Two strictly correlated electrons in a triple dot

In continuous three-dimensional space, the density ρ is a sum of normalized Gaussians ∝ exp(−a|r − R|²) with centres R on the z axis: weight 0.25 with a = 1 at z = 0, weight 1.5 with a = 1 at z = 2 and weight 0.25 with a = 4 at z = 4. At distance d the two electrons repel with 1/d. V is the least mean repulsion of any plan, a joint distribution of their positions with density ρ.

Bounds on V are rounded outwards (lower ones down, upper ones up). Percentages come from the printed numbers.

Let s be the distance from the z axis. Each electron has ⟨z⟩ = 2, a variance of 1.45 in z, and ⟨s²⟩ = 0.906. The mean d² is at most about 4(1.45 + 0.906), which would need a fixed centre of mass. As 1/d is falling and convex in d², V ≥ 0.325, which misses by 11% of V (in percentages, the best upper bound below stands for V). Independent electrons would repel by 0.676 (uncertified).

Putting them on opposite sides of the axis keeps ρ and maximizes d² = (z − z′)² + (s + s′)², which leaves a transport problem in the half-plane of (z, s). On a mesh, a plan that pairs cells gives an upper bound. A bilinear Kantorovich potential with u(r) + u(r′) ≤ 1/d everywhere gives V ≥ ∫ρu. Both allow for the curvature of 1/d, at most 2/d³, inside the cells, and for the density beyond the mesh.
cells | V ≥ | V ≤ | gap/V | time
18×6 | 0.319 | 0.374 | 15% | 0.2 s
30×10 | 0.3575 | 0.3691 | 3.2% | 0.5 s
48×16 | 0.3645 | 0.3678 | 0.90% | 2 s
72×24 | 0.36617 | 0.36736 | 0.32% | 18 s
108×36 | 0.36669 | 0.36718 | 0.13% | 180 s

Moving the dots, with their shapes fixed (72×24 cells):
centres | V ≥ | V ≤
0, 0.5, 1 | 0.4591 | 0.4609
0, 1, 2 | 0.4282 | 0.4297
0, 3, 6 | 0.3216 | 0.3228

The rest is uncertified, from the finest mesh. For an electron at a given z, the table has the density per unit length, the mean number to its left, its partner's mean position and distance, u on and off the axis, and half the Hartree potential on the axis, which an independent partner would give. Only the potentials' slopes are comparable.
z | per length | number to the left | partner's z | distance | u, s = 0 | u, s = 0.8 | ½v_H
−0.5 | 0.11 | 0.06 | 2.3 | 3.1 | 0.043 | 0.027 | 0.46
0 | 0.16 | 0.13 | 2.6 | 2.9 | 0.099 | 0.078 | 0.55
0.5 | 0.20 | 0.22 | 2.8 | 2.8 | 0.157 | 0.133 | 0.65
1 | 0.36 | 0.35 | 3.1 | 2.7 | 0.215 | 0.191 | 0.78
1.5 | 0.67 | 0.61 | 3.2 | 2.6 | 0.278 | 0.245 | 0.91
2 | 0.85 | 1.00 | 1.4 | 2.8 | 0.334 | 0.274 | 0.97
2.5 | 0.66 | 1.39 | 0.8 | 2.7 | 0.290 | 0.249 | 0.91
3 | 0.32 | 1.63 | 1.0 | 2.7 | 0.234 | 0.199 | 0.80
3.5 | 0.19 | 1.74 | 1.1 | 2.8 | 0.176 | 0.143 | 0.73
4 | 0.30 | 1.87 | 1.4 | 2.8 | 0.117 | 0.087 | 0.69

The plan has a correlation coefficient of −0.48 along the axis and −0.81 across it. Its mean d² is 7.591, against the limit of 9.42, and d has mean 2.744 and spread 0.25. With 1.63 electrons below z = 3, both lie on one side of it with probability 0.63; the least possible is 0.63, and independence gives 0.70.